Barta bounds for the even (1,4) level of charges 1 and 1 in a plane at R = 20

An electron in ℝ² has H = −½Δ − 1/r_A − 1/r_B in atomic units, with A and B fixed 20 apart. With ξ = (r_A+r_B)/20 and η = (r_B−r_A)/20, the even (1,4) state is f(ξ)g(η), where f has one node and g has 4 nodes. We enclose its energy E without any integral.

Bounds are rounded outwards (lower ones down, upper ones up). Gaps come from the printed bounds.

For E = −(1/200)p², 2r_Ar_B(H−E) acts on fg as the sum of
X = −(ξ²−1)∂² − ξ∂ + p²(ξ²−1) − 40ξ and Y = −(1−η²)∂² + η∂ + p²(1−η²).
X's second eigenvalue α and Y's fifth β grow with p and cancel at this level, so α + β ≥ 0 at some p proves E ≥ −(1/200)p². Barta's inequality, applied between the nodes, keeps them within the ranges of Xf/f and Yg/g for trial functions with the right numbers of nodes. These ratios have poles unless Xf and Yg vanish at the nodes.

From below, take p = 4.422, t = (ξ−1)/(ξ+1) in [0,1), and f = (ξ+1)^(4.023) e^(−4.422ξ)h(t). Then Xf/f has the term (8.844×4.523 − 40)ξ ≥ 0.001412, and the rest is −37.5909 − 14.1730t − [t(1−t)²h″ + (0.5 − 11.642t − 6.546t²)h′]/h. Put h = (t−0.045)exp(∫v dt) with v ≈ 0.4525, which makes Xf vanish at 0.045. That makes the rest
−26.7061 − 0.7939t + 2.4668t² − 0.2048t³,
whose turning and end values are −26.7061 at t = 0, −26.7708 at 0.16 and −25.2379 at 1. Adding the ξ term's 0.001412, α ≥ −26.770.
Put g = (η+0.954)(η+0.526)(η−0.526)(η−0.954)exp(∫v dη) with v = ℓ + (η+0.954)(η+0.526)(η−0.526)(η−0.954)(0.099η), where ℓ ≈ 2.1225η − 0.2928η³ has the least degree that makes Yg vanish at −0.954, −0.526, 0.526 and 0.954. Then Yg/g = 19.5541 − 19.5541η² − (1−η²)(2.1474 + 3.3804η² − 1.2671η⁴ + 0.5935η⁶ − 0.0812η⁸ + 0.0098η¹⁰) + η(2.1474η − 0.4103η³ + 0.099η⁵) − (−9.4262 − 18.4020η² + 3.6043η⁴ − 0.792η⁶), the last bracket coming from differentiating the factor (η+0.954)(η+0.526)(η−0.526)(η−0.954). That is
26.8329 − 0.2377η² + 0.6329η⁴ − 0.9696η⁶ + 0.6748η⁸ − 0.0910η¹⁰ + 0.0098η¹²,
whose turning and end values are 26.8329 at η = 0, 26.7895 at ±0.77 and 26.8520 at ±1. So β ≥ 26.789, α + β ≥ 0.019, and E ≥ −(1/200)(4.422)² ≥ −0.09778. Here and below, coefficients are shown rounded, but each step and value uses the exact ones.

From above, take p = 4.39, and f = (ξ+1)^(4.0558) e^(−4.39ξ)h(t). Then Xf/f has the term (8.78×4.5558 − 40)ξ ≤ −0.000076, and the rest is −37.6378 − 14.4216t − [t(1−t)²h″ + (0.5 − 11.4484t − 6.6116t²)h′]/h. Put h = (t−0.04531)exp(∫v dt) with v ≈ 0.3911, which makes Xf vanish at 0.04531. That makes the rest
−26.7983 − 1.9569t + 2.1094t² − 0.1529t³,
whose turning and end values are −26.7983 at t = 0, −27.2687 at 0.49 and −26.7987 at 1. Adding the ξ term's −0.000076, α ≤ −26.798.
Put g = (η+0.9536)(η+0.5237)(η−0.5237)(η−0.9536)exp(∫v dη) with v = ℓ + (η+0.9536)(η+0.5237)(η−0.5237)(η−0.9536)(0.086η), where ℓ ≈ 2.1006η − 0.3120η³ has the least degree that makes Yg vanish at −0.9536, −0.5237, 0.5237 and 0.9536. Then Yg/g = 19.2721 − 19.2721η² − (1−η²)(2.1220 + 3.2618η² − 1.3260η⁴ + 0.5362η⁶ − 0.0712η⁸ + 0.0074η¹⁰) + η(2.1220η − 0.4138η³ + 0.086η⁵) − (−9.4917 − 18.2306η² + 3.5909η⁴ − 0.688η⁶)
= 26.6417 − 0.0592η² + 0.5832η⁴ − 1.0882η⁶ + 0.6074η⁸ − 0.0786η¹⁰ + 0.0074η¹²,
whose turning and end values are 26.6417 at η = 0, 26.6401 at ±0.25, 26.6577 at ±0.69 and 26.6137 at ±1. So β ≤ 26.658, α + β ≤ −0.14, and E ≤ −(1/200)(4.39)² ≤ −0.0963.

At p = 4.422, α's floor −26.770 becomes −56.37 with the node 0.045 at 0.035 and −29.32 with the node 0.045 at 0.055. At p = 4.422, β's floor 26.789 becomes 24.20 with the node ±0.526 at ±0.476, 24.39 with the node ±0.526 at ±0.576, 10.73 with the node ±0.954 at ±0.904 and 26.72 without the coefficient 0.099. Without (ξ+1)^(4.023), Xf/f would fall like −35.578ξ and give no bound.

Tuning p, the nodes and the polynomials in the two exponents, of the listed degrees in t and η, gives these bounds on E. It starts from a fit to the finite-difference results below. The slack is how far the floors lie under α and β at the true p.
degrees | lower | upper | gap/(−E) | slack under α, β | time
1, 4 | −0.09778 | −0.09678 | 1.0% | 0.03, 0.05 | 0.1 s
1, 6 | −0.09764 | −0.09686 | 0.80% | 0.03, 0.004 | 0.1 s
2, 8 | −0.097555 | −0.097531 | 0.025% | 0.006, 0.0002 | 0.2 s
2, 10 | −0.097554 | −0.097532 | 0.023% | 0.006, 2×10⁻⁵ | 0.2 s
3, 12 | −0.09753527 | −0.09753463 | 0.00066% | 4×10⁻⁵, 2×10⁻⁶ | 0.2 s
4, 16 | −0.097535151 | −0.097535116 | 3.6×10⁻⁵% | 9×10⁻⁶, <10⁻⁶ | 0.4 s

Finite differences, uncertified, give E ≈ −0.0975351 and α = −β ≈ −26.79, with f vanishing at t ≈ 0.045 and g vanishing at η ≈ ±0.526 and ±0.954.